Local energies for the transverse-field Ising model on a graph of five sites and eight bonds

The bonds ⟨ij⟩ are 1–2, 1–3, 2–3, 2–4, 2–5, 3–4, 3–5, 4–5. With Pauli matrices, H = Σ J ZᵢZⱼ − Σ h Xᵢ. Enclose the lowest eigenvalue E₀ for
  (a) J = 1 on 2–3, 4–5 and −1 elsewhere; h = 1 on sites 4, 5 and 2 elsewhere
  (b) J = 2; h = 3

Bounds are rounded outwards (lower ones down, upper ones up). Percentages come from the rounded numbers as printed.

(a) No off-diagonal element is positive, so by Perron–Frobenius some ground state is nonnegative and has every symmetry. Up to the site permutations (2 3) and (4 5), and flipping all spins, the amplitudes (with their weights) are ψ₁ on ↑↑↑↑↑ (2), ψ₂ on ↓↑↑↑↑ (2), ψ₃ on ↑↓↑↑↑ (4), ψ₄ on ↑↑↑↓↑ (4), ψ₅ on ↓↓↑↑↑ (4), ψ₆ on ↓↑↑↓↑ (4), ψ₇ on ↑↓↓↑↑ (2), ψ₈ on ↑↓↑↓↑ (8), ψ₉ on ↑↑↑↓↓ (2). The weight w counts the configurations that share an amplitude. H is symmetric for the squared norm Σ wψ², and ⟨H⟩ = Σ wψ(Hψ)/Σ wψ². On the amplitudes, H acts as
  (Hψ)₁ = −4ψ₁ − 2ψ₂ − 4ψ₃ − 2ψ₄
  (Hψ)₂ = −2ψ₁ − 4ψ₅ − 2ψ₆
  (Hψ)₃ = −2ψ₁ − 2ψ₅ − 2ψ₇ − 2ψ₈
  (Hψ)₄ = −ψ₁ − 2ψ₄ − 2ψ₆ − 4ψ₈ − ψ₉
  (Hψ)₅ = −2ψ₂ − 2ψ₃ − 2ψ₈ − 2ψ₉
  (Hψ)₆ = −ψ₂ − 2ψ₄ + 2ψ₆ − ψ₇ − 4ψ₈
  (Hψ)₇ = −4ψ₃ − 2ψ₆ + 8ψ₇ − 2ψ₉
  (Hψ)₈ = −ψ₃ − 2ψ₄ − ψ₅ − 2ψ₆ − 4ψ₈
  (Hψ)₉ = −2ψ₄ − 4ψ₅ − 2ψ₇ + 4ψ₉
The row sums are −12, −8, −8, −10, −8, −6, 0, −10, −4, so E₀ ≥ −12 (Gershgorin).

For any positive ψ, the lowest level is a weighted average of the entry-by-entry ratios Hψ/ψ, as the overlap of ψ with that nonnegative ground state shows. So the least ratio is a lower bound (Barta), while ⟨H⟩ is an upper bound. ψ = (5, 3, 3, 4, 3, 3, 2, 4, 2) gives Hψ = (−46, −28, −28, −37, −24, −23, −6, −36, −16), with ratios of about −9.2, −9.33, −9.33, −9.25, −8, −7.67, −3, −9, −8. The least gives E₀ ≥ −28/3 ≥ −9.3334, and ⟨H⟩ = (−460 − 168 − 336 − 592 − 288 − 276 − 24 − 1152 − 64)/(50 + 18 + 36 + 64 + 36 + 36 + 8 + 128 + 8) = −35/4 = −8.75.

ψ = (13, 7, 7, 10, 6, 6, 3, 9, 4) gives Hψ = (−114, −62, −62, −85, −54, −54, −24, −81, −34), with ratios of about −8.77, −8.86, −8.86, −8.5, −9, −9, −8, −9, −8.5. The least gives E₀ ≥ −9, and ⟨H⟩ = (−2964 − 868 − 1736 − 3400 − 1296 − 1296 − 144 − 5832 − 272)/(338 + 98 + 196 + 400 + 144 + 144 + 18 + 648 + 32) = −8904/1009 ≤ −8.8245.

Hence −9 ≤ E₀ ≤ −8.8245, a gap of 3.6% of the trial energy's depth below the best unsymmetrized configuration (at −4). Numerically (uncertified) E₀ ≈ −8.8298, so the lower bound has 97% of the slack.

(b) Now
  (Hψ)₁ = 16ψ₁ − 3ψ₂ − 6ψ₃ − 6ψ₄
  (Hψ)₂ = −3ψ₁ + 8ψ₂ − 6ψ₅ − 6ψ₆
  (Hψ)₃ = −3ψ₁ − 3ψ₅ − 3ψ₇ − 6ψ₈
  (Hψ)₄ = −3ψ₁ + 4ψ₄ − 3ψ₆ − 6ψ₈ − 3ψ₉
  (Hψ)₅ = −3ψ₂ − 3ψ₃ − 6ψ₈ − 3ψ₉
  (Hψ)₆ = −3ψ₂ − 3ψ₄ − 4ψ₆ − 3ψ₇ − 6ψ₈
  (Hψ)₇ = −6ψ₃ − 6ψ₆ − 8ψ₇ − 3ψ₉
  (Hψ)₈ = −3ψ₃ − 3ψ₄ − 3ψ₅ − 3ψ₆ − 7ψ₈
  (Hψ)₉ = −6ψ₄ − 6ψ₅ − 3ψ₇
The row sums are 1, −7, −15, −11, −15, −19, −23, −19, −15, so E₀ ≥ −23.

ψ = (2, 2, 3, 3, 3, 4, 5, 4, 3) gives Hψ = (−10, −32, −54, −39, −48, −70, −91, −67, −51), with ratios −5, −16, −18, −13, −16, −17.5, −18.2, −16.75, −17. The least gives E₀ ≥ −91/5 = −18.2, and ⟨H⟩ = (−40 − 128 − 648 − 468 − 576 − 1120 − 910 − 2144 − 306)/(8 + 8 + 36 + 36 + 36 + 64 + 50 + 128 + 18) = −1585/96 ≤ −16.5104.

ψ = (5, 7, 11, 8, 10, 14, 20, 13, 10) gives Hψ = (−55, −103, −183, −133, −162, −239, −340, −220, −168), with ratios of about −11, −14.71, −16.64, −16.625, −16.2, −17.07, −17, −16.92, −16.8. The least gives E₀ ≥ −239/14 ≥ −17.0715, and ⟨H⟩ = (−550 − 1442 − 8052 − 4256 − 6480 − 13384 − 13600 − 22880 − 3360)/(50 + 98 + 484 + 256 + 400 + 784 + 800 + 1352 + 200) = −2643/158 ≤ −16.7278.

Hence −17.0715 ≤ E₀ ≤ −16.7278, a gap of 3.9% of the trial energy's depth below the best unsymmetrized configuration (at −8). Numerically E₀ ≈ −16.7515, so the lower bound has 93% of the slack.